Two-electron density-matrix bounds for H₂NBr, (12e, 9o)

The model geometry is Cs, with these bond lengths in Å: N–Br 1.89; each N–H 1.02. Angles: H1–N–H2 105°, H1–N–Br 104°. H is the Coulomb Hamiltonian of 12 electrons in the 9 natural orbitals of a ¹A′ CASSCF/def2-SVP solution, with 16 inner orbitals (12 a′, 4 a″) kept full. This finite model is defined by its integrals in double precision, and its lower bounds say nothing about the continuum.

Orbitals (Cs labels; main atomic weights):
1 (a″): Br 4p
2 (a′): Br 4s
3 (a′): on N; N 2s 61%, N 2p 29%
4 (a′): σ(N–H); N 2p 58%, H 1s 32%
5 (a″): σ(N–H); N 2p 60%, H 1s 38%
6 (a′): σ(N–Br); Br 4p 49%, N 2p 48%
7 (a′): σ*(N–Br); Br 4p 46%, N 2p 41%
8 (a″): σ*(N–H); H 1s 58%, N 2p 34%
9 (a′): σ*(N–H); H 1s 52%, N 2p 19%, non-valence 13%

The determinant Φ with occupations |222222000⟩ lies at −2627.6248 hartree. E is H's lowest singlet eigenvalue, in millihartree (mEh) from there, and −E will be called the correlation energy. How closely does each positivity condition bound E, and what does it forbid?

Energy bounds are rounded outwards (lower ones down, upper ones up). The gaps and percentages that follow come from the printed numbers, and are rounded down where marked ≥.

⟨H⟩ is linear in the one- and two-electron density matrices (the moments), so its minimum under conditions that every state obeys is a lower bound, here certified in interval arithmetic. The minimizing moments are called the optimum. With annihilators a, occupations n = a†a and their total N, ⟨B†B⟩ ≥ 0 for any linear combination B of monomials aa (D), a†a† (Q) or a†a (G). For aaa (T1) or a†aa (T2), the three-electron terms cancel in ⟨B†B + BB†⟩ ≥ 0. The moments are spin-invariant, and obey the sum rules ⟨X(N − 12)⟩ = ⟨XS_z⟩ = 0 for X = 1 or a†a. So the 12 electrons form 21 singlet and 45 triplet pairs, and the 6 holes 6 and 9. The 918 distinct moments fill blocks of these sizes.
operators | A′ | A″
D, Q, spin 0 | 27 | 18
D, Q, spin 1 | 18 | 18
G, spin 0 | 45 | 36
G, spin 1 | 45 | 36
T1, spin 1/2 | 124 | 116
T1, spin 3/2 | 38 | 46
T2, spin 1/2 | 378 | 351
T2, spin 3/2 | 162 | 162

H couples Φ by V = 163 mEh to a function with occupations |222220200⟩ that lies Δ = 1048 above it, so those two alone reach about Δ/2 − √(V² + Δ²/4) = −25. Full CI (1,292 ¹A′ functions) gives a state Ψ with the leading weights |222222000⟩ 0.954, |222220200⟩ 0.017, |222112011⟩ 0.0074, |222202020⟩ 0.0046, |222022002⟩ 0.0042, |222211110⟩ 0.0039 and occupations 2.000, 1.999, 1.997, 1.978, 1.976, 1.956, 0.047, 0.023, 0.023. Ψ proves E ≤ −86.497 and is numerically exact, so a lower bound's gap to that is its own slack. Among cheaper upper bounds, CISD (102 functions) gives −82.9, CISDT (394 functions) gives −83.4 and CISDTQ (879 functions) gives −86.437.

In the ladder, Pauli caps each spin orbital at one electron. An eigenvalue is the least value of a condition's mean square over B with coefficients of norm 1, and the last column has those below −10⁻⁵ of the next two conditions, at each optimum.
conditions | E ≥ | gap | gap over −E | seconds | eigenvalues
D | −13323 | 13236.503 | 15303% | 0.4 | Q −4.9, G −30
D+Pauli | −9054 | 8967.503 | 10367% | 0.4 | Q −1.0, G −10
DQ | −405 | 318.503 | 368% | 0.4 | G −0.86, T1 −0.18
DG | −108.5 | 22.003 | 25% | 0.6 | Q −0.050, T1 −0.040
DQG | −93.20 | 6.703 | 7.7% | 0.7 | T1 −0.0038, T2 −0.0056
DQG+T1 | −89.72 | 3.223 | 3.7% | 1.8 | T2 −0.0020
DQG+T2 | −86.747 | 0.250 | 0.29% | 12 | –
DQG+T1+T2 | −86.747 | 0.250 | 0.29% | 13 | –

D alone lets orbital 2 [Br 4s] hold 5.70 electrons, and Pauli closes 32% of the D gap.

The D+Pauli optimum violates Q, for example on orbitals 1 [Br 4p] and 2 [Br 4s]. For B = a†₁↑a†₂↑, B†B = (1−n₁↑)(1−n₂↑) = 1 − n₁↑ − n₂↑ + n₁↑n₂↑ has the rounded mean 0.000 in Ψ, but −0.993 in that optimum. In all, Q closes 96% of the D+Pauli gap. Imposing this inequality alone gives E ≥ −8305, or 8.7% of the gain from Q. All of Q on these 2 orbitals gives E ≥ −7385, or 19% of that gain.

The DQ optimum violates G, for example on orbitals 4, 5 [σ(N–H)] and 8, 9 [σ*(N–H)]. Take B₁ = a†₈↑a₅↑, B₂ = a†₅↓a₈↓ and B₃ = a†₄↑a₉↑.
rounded mean of | Ψ | DQ
B₁†B₁ = n₅↑(1−n₈↑) = n₅↑ − n₅↑n₈↑ | 0.986 | 0.926
B₂†B₂ = (1−n₅↓)n₈↓ = n₈↓ − n₅↓n₈↓ | 0.010 | 0.073
B₃†B₃ = (1−n₄↑)n₉↑ = n₉↑ − n₄↑n₉↑ | 0.009 | 0.073
B₁†B₂ = a†₅↑a₈↑a†₅↓a₈↓ = a†₅↑a†₅↓a₈↓a₈↑ | −0.069 | −0.271
B₁†B₃ = a†₅↑a₈↑a†₄↑a₉↑ = −a†₄↑a†₅↑a₉↑a₈↑ | −0.020 | −0.258
B₂†B₃ = a†₈↓a₅↓a†₄↑a₉↑ = −a†₄↑a†₈↓a₉↑a₅↓ | 0.004 | 0.000
For B = B₁ + 2B₂ + 2B₃, the last column gives ⟨B†B⟩ = 0.926 + 4×0.073 + 4×0.073 − 4×0.271 − 4×0.258 + 8×0.000 = −0.606, against 0.738 in Ψ. In all, G closes 98% of the DQ gap. Imposing this 3×3 block alone gives E ≥ −384, or 6.7% of the gain from G. All of G on these 4 orbitals gives E ≥ −304, or 32% of that gain.

The DG optimum violates Q, for example on orbital 1 [Br 4p]. For B = a†₁↑a†₁↓, B†B = (1−n₁↑)(1−n₁↓) = 1 − n₁↑ − n₁↓ + n₁↑n₁↓ has the rounded mean 0.000 in Ψ, but −0.008 in that optimum. In all, Q closes 70% of the DG gap. Imposing this inequality alone gives E ≥ −107.6, or 5.9% of the gain from Q.

The DQG optimum violates T1, for example on orbitals 5 [σ(N–H)] and 8, 9 [σ*(N–H)]. Take B₁ = a₉↓a₉↑a₈↑ and B₂ = a₈↑a₅↓a₅↑ (braces are anticommutators).
rounded mean of | Ψ | DQG
{B₁†, B₁} = n₈↑n₉↑n₉↓ + (1−n₈↑)(1−n₉↑)(1−n₉↓) = 1 − n₈↑ − n₉↑ − n₉↓ + n₈↑n₉↑ + n₈↑n₉↓ + n₉↑n₉↓ | 0.9748 | 0.9774
{B₂†, B₂} = n₅↑n₅↓n₈↑ + (1−n₅↑)(1−n₅↓)(1−n₈↑) | 0.0017 | 0.0004
{B₁†, B₂} = [n₈↑ + (1−n₈↑)]a†₉↑a†₉↓a₅↓a₅↑ = a†₉↑a†₉↓a₅↓a₅↑ | −0.0288 | −0.0370
In the last column the cross term's size exceeds the Cauchy–Schwarz limit √(0.9774×0.0004) = 0.0198. For B = B₁ + 18B₂, ⟨B†B + BB†⟩ = 0.9774 + 324×0.0004 − 36×0.0370 = −0.2250, against 0.4888 in Ψ. In all, T1 closes 52% of the DQG gap. Imposing this 2×2 block alone gives E ≥ −93.16, or 1.1% of the gain from T1. All of T1 on these 3 orbitals gives E ≥ −93.15, or 1.4% of that gain.

The DQG optimum violates T2, for example on orbitals 4 [σ(N–H)] and 8, 9 [σ*(N–H)]. Take B₁ = a†₉↓a₈↑a₄↑ and B₂ = a†₈↓a₉↑a₄↑.
rounded mean of | Ψ | DQG
{B₁†, B₁} = n₄↑n₈↑(1−n₉↓) + (1−n₄↑)(1−n₈↑)n₉↓ = n₉↓ + n₄↑n₈↑ − n₄↑n₉↓ − n₈↑n₉↓ | 0.0118 | 0.0121
{B₂†, B₂} = n₄↑(1−n₈↓)n₉↑ + (1−n₄↑)n₈↓(1−n₉↑) | 0.0018 | 0.0000
{B₁†, B₂} = −[n₄↑ + (1−n₄↑)]a†₈↑a†₈↓a₉↓a₉↑ = −a†₈↑a†₈↓a₉↓a₉↑ | −0.0035 | −0.0041
In the last column B₂ has a mean square of about zero, which by Cauchy–Schwarz leaves no room for such a cross term. For B = B₁ + 2B₂, ⟨B†B + BB†⟩ = 0.0121 + 4×0.0000 − 4×0.0041 = −0.0043, against 0.0050 in Ψ. In all, T2 closes 96% of the DQG gap. Imposing this 2×2 block alone gives E ≥ −93.14, or 0.9% of the gain from T2. All of T2 on these 3 orbitals gives E ≥ −93.12, or 1.2% of that gain.

The DQG+T1 optimum violates T2, for example on orbitals 6 [σ(N–Br)], 7 [σ*(N–Br)] and 8, 9 [σ*(N–H)]. Take B₁ = a†₉↓a₉↑a₇↑, B₂ = a†₈↓a₈↑a₇↑ and B₃ = a†₆↓a₇↑a₆↑.
rounded mean of | Ψ | DQG+T1
{B₁†, B₁} = n₇↑n₉↑(1−n₉↓) + (1−n₇↑)(1−n₉↑)n₉↓ = n₉↓ + n₇↑n₉↑ − n₇↑n₉↓ − n₉↑n₉↓ | 0.00501 | 0.00419
{B₂†, B₂} = n₇↑n₈↑(1−n₈↓) + (1−n₇↑)(1−n₈↑)n₈↓ | 0.00505 | 0.00391
{B₃†, B₃} = n₆↑(1−n₆↓)n₇↑ + (1−n₆↑)n₆↓(1−n₇↑) | 0.00078 | 0.00097
{B₁†, B₂} = [n₇↑ + (1−n₇↑)]a†₈↓a†₉↑a₉↓a₈↑ = a†₈↓a†₉↑a₉↓a₈↑ | −0.00306 | −0.00318
{B₁†, B₃} = −[n₇↑ + (1−n₇↑)]a†₆↓a†₉↑a₉↓a₆↑ = −a†₆↓a†₉↑a₉↓a₆↑ | −0.00053 | −0.00103
{B₂†, B₃} = −[n₇↑ + (1−n₇↑)]a†₆↓a†₈↑a₈↓a₆↑ = −a†₆↓a†₈↑a₈↓a₆↑ | −0.00058 | −0.00111
For B = B₁ + B₂ + B₃, the last column gives ⟨B†B + BB†⟩ = 0.00419 + 0.00391 + 0.00097 − 2×0.00318 − 2×0.00103 − 2×0.00111 = −0.00157, against 0.00250 in Ψ. In all, T2 closes 92% of the DQG+T1 gap. Imposing this 3×3 block alone gives E ≥ −89.65, or 2.4% of the gain from T2. All of T2 on these 4 orbitals gives E ≥ −89.62, or 3.4% of that gain.

The optima's moments, here and above, are uncertified. In this selection, n with no arrow counts both spins, and S is an orbital's spin.
rounded mean of | Ψ | DQG+T1+T2 | DQG+T1 | DQG | DQ
n₁ | 2.000 | 2.000 | 1.999 | 2.000 | 1.994
n₂ | 1.999 | 1.999 | 1.999 | 1.999 | 1.998
n₃ | 1.997 | 1.997 | 1.996 | 1.994 | 1.994
n₄ | 1.978 | 1.978 | 1.976 | 1.975 | 1.854
n₅ | 1.976 | 1.976 | 1.975 | 1.974 | 1.853
n₆ | 1.956 | 1.955 | 1.954 | 1.952 | 1.852
n₇ | 0.047 | 0.048 | 0.051 | 0.054 | 0.160
n₈ | 0.023 | 0.024 | 0.025 | 0.026 | 0.148
n₉ | 0.023 | 0.024 | 0.025 | 0.025 | 0.147
a†₇↑a†₇↓a₆↓a₆↑ | −0.132 | −0.132 | −0.134 | −0.139 | −0.255
a†₈↑a†₈↓a₅↓a₅↑ | −0.069 | −0.069 | −0.072 | −0.072 | −0.271
a†₉↑a†₉↓a₄↓a₄↑ | −0.066 | −0.067 | −0.069 | −0.071 | −0.255
S₅·S₈ | −0.006 | −0.006 | −0.005 | −0.005 | 0.000
S₄·S₉ | −0.005 | −0.005 | −0.005 | −0.005 | 0.000

So −86.747 ≤ E ≤ −86.497. CISD provably holds at least 82.9/93.20 ≥ 88.9% of the correlation energy by DQG, and 82.9/86.747 ≥ 95.5% by DQG+T1+T2.